The 5fσ level of NHe⁸⁺ at R = 2 bohr

An electron in ℝ³ has H = −½Δ − 7/r_A − 2/r_B in atomic units, with A and B fixed 2 apart. In ξ = (r_A+r_B)/2 and η = (r_B−r_A)/2, 5fσ has axial angular momentum m = 0, one node in ξ and 3 nodes in η. We enclose the 5fσ eigenvalue E.

Bounds are rounded outwards (lower ones down, upper ones up). Gaps and percentages come from the printed numbers, unless stated otherwise.

At R = 0 the level is the 5f state of charge 9, at −81/50. 2sσ, 3pσ, 4dσ and 5fσ never cross, so at large R they end at −49/8 (n = 2 on A), −49/18 (n = 3 on A), −49/32 (n = 4 on A) and −49/50 (n = 5 on A), 5fσ with parabolic numbers n₁ = 1, n₂ = 3.

With E = −(1/2)p², 2r_Ar_B(H−E) splits into
X = −∂(ξ²−1)∂ + p²(ξ²−1) − 18ξ on ξ > 1 and Y = −∂(1−η²)∂ + p²(1−η²) − 10η on |η| < 1.
Let α be X's second eigenvalue, and β Y's fourth. Both grow with p, and they cancel at the p of 5fσ. So any p and λ with α ≥ λ ≥ −β prove E ≥ −(1/2)p², and the reverse inequalities prove the reverse.

For a lower bound take p = 1.98 and λ = −14.9, and put ν = 18/2p = 50/11 and x = 3.96(ξ−1). Expand in Laguerre functions, f = e^(−x/2) Σ cₖLₖ(x). X is the diagonal 7.92(k+1/2) − ν(ν−1) − 18, plus D†D with D = x d/dx + x/2 − 39/11. D†D is a sum of squares that link neighbouring k. Dropping the squares that reach k ≥ 4 can only lower X + 14.9. It leaves a diagonal tail ≥ 16.4 and this form, exact in the proof and rounded here:
−15.26c₀² − 7.336c₁² + 0.5843c₂² + 8.504c₃² + (3.545c₀ + c₁)² + (2.545c₁ + 2c₂)² + (1.545c₂ + 3c₃)².
Gaussian elimination, here and below on the exact form, gives the pivots −2.69 (c₀), 4.82 (c₁), 1.60 (c₂), 4.08 (c₃). Each negative one counts an eigenvalue under λ, and with one negative pivot, α ≥ −14.9.

On series Σ (2l+1)uₗPₗ(η) of Legendre polynomials, Y − 14.9 has the form Σ [(2l+1)(l²+l−24.9)uₗ² + 10(l+1)(uₗ−uₗ₊₁)² + 3.9204(l+1)(l+2)(uₗ−uₗ₊₂)²/(2l+3)]. Dropping the squares that reach l ≥ 7 leaves a tail ≥ 31.1 and this symmetric 7×7 band matrix:
l | diagonal | to l+1 | to l+2 | pivot
0 | −12.29 | −10 | −2.614 | −12.3
1 | −34.00 | −20 | −4.704 | −25.9
2 | −35.17 | −30 | −6.721 | −22.3
3 | −6.884 | −40 | −8.712 | 26.1
4 | 63.31 | −50 | −10.69 | 26.3
5 | 174.8 | −60 | – | 32.2
6 | 293.0 | – | – | 66.2
With 3 negative pivots, β ≥ 14.9 and E ≥ −(1/2)(1.98)² ≥ −1.961.

For an upper bound keep every square, but set the coefficients with k ≥ 4 or l ≥ 7 to zero, which can only raise α and β. At p = 1.96, λ = −15 and ν = 225/49, X + 15 gives
−15.57c₀² − 7.733c₁² + 0.1069c₂² + 7.947c₃² + (3.592c₀ + c₁)² + (2.592c₁ + 2c₂)² + (1.592c₂ + 3c₃)² + (0.5918c₃)²,
with pivots −2.67 (c₀), 4.81 (c₁), 1.06 (c₂), −4.26 (c₃), so α < −15. Y − 15 gives Σ [(2l+1)(l²+l−25)uₗ² + 10(l+1)(uₗ−uₗ₊₁)² + 3.8416(l+1)(l+2)(uₗ−uₗ₊₂)²/(2l+3)]:
l | diagonal | to l+1 | to l+2 | pivot
0 | −12.44 | −10 | −2.561 | −12.4
1 | −34.39 | −20 | −4.610 | −26.4
2 | −35.85 | −30 | −6.586 | −23.1
3 | −7.853 | −40 | −8.537 | 24.2
4 | 62.06 | −50 | −10.48 | 20.7
5 | 185.9 | −60 | – | 0.317
6 | 375.8 | – | – | −25845
With 4 negative pivots, β < 15 and E < −1.920.

Keeping N Laguerre and L Legendre terms, and tuning p, gives these bounds on E. The spreads are the distances between the two bounds on α, and on β, at the true p.
N | L | α spread | β spread | lower | upper | gap/(−E) | time
0 | 0 | – | – | −5.77 | none | – | 5 ms
3 | 5 | 0.6 | 2 | −2.16 | −1.82 | 18% | 8 ms
4 | 7 | 0.006 | 0.06 | −1.9447 | −1.9363 | 0.43% | 7 ms
4 | 9 | 0.006 | 0.0001 | −1.93762 | −1.93682 | 0.041% | 9 ms
5 | 9 | 2×10⁻⁵ | 0.0001 | −1.937222 | −1.937202 | 0.0010% | 9 ms
6 | 11 | 3×10⁻⁷ | 6×10⁻⁸ | −1.937204646 | −1.937204592 | 2.8×10⁻⁶% | 9 ms
The first row, with no squares, solves 6p + 9/p − 81/p² = 16. With long cuts but one whole group of squares omitted, the bound is −3.87 without 10(1−η) (100% too low), −2.65 without D†D (37% too low) and −2.22 without p²(1−η²) (15% too low).

Uncertified, the eigenfunctions of X and Y for 5fσ have ⟨ξ⟩ = 1.830, ⟨ξ²⟩ = 4.242, ⟨η⟩ = −0.228 and ⟨η²⟩ = 0.543. So ⟨1/r_A⟩ = (1.830 − 0.228)/(4.242 − 0.543) = 0.433, ⟨1/r_B⟩ = (1.830 + 0.228)/(4.242 − 0.543) = 0.556. Their unrounded values give ⟨−½Δ⟩ = 2.21 and, by the virial theorem, dE/dR = −0.14.

Changing B's charge at R = 2, cuts that reach a gap of 0.01% before rounding give:
Z_B | p | N | L | E
0 | 1.4 | 5 | 9 | [−0.98002, −0.97999]
0.5 | 1.5 | 5 | 9 | [−1.1812, −1.1811]
1 | 1.7 | 5 | 9 | [−1.4115, −1.4113]
1.5 | 1.8 | 5 | 9 | [−1.6657, −1.6656]
2 | 2.0 | 5 | 9 | [−1.9373, −1.9372]
2.5 | 2.1 | 5 | 9 | [−2.2206, −2.2205]
3 | 2.2 | 5 | 9 | [−2.5127, −2.5126]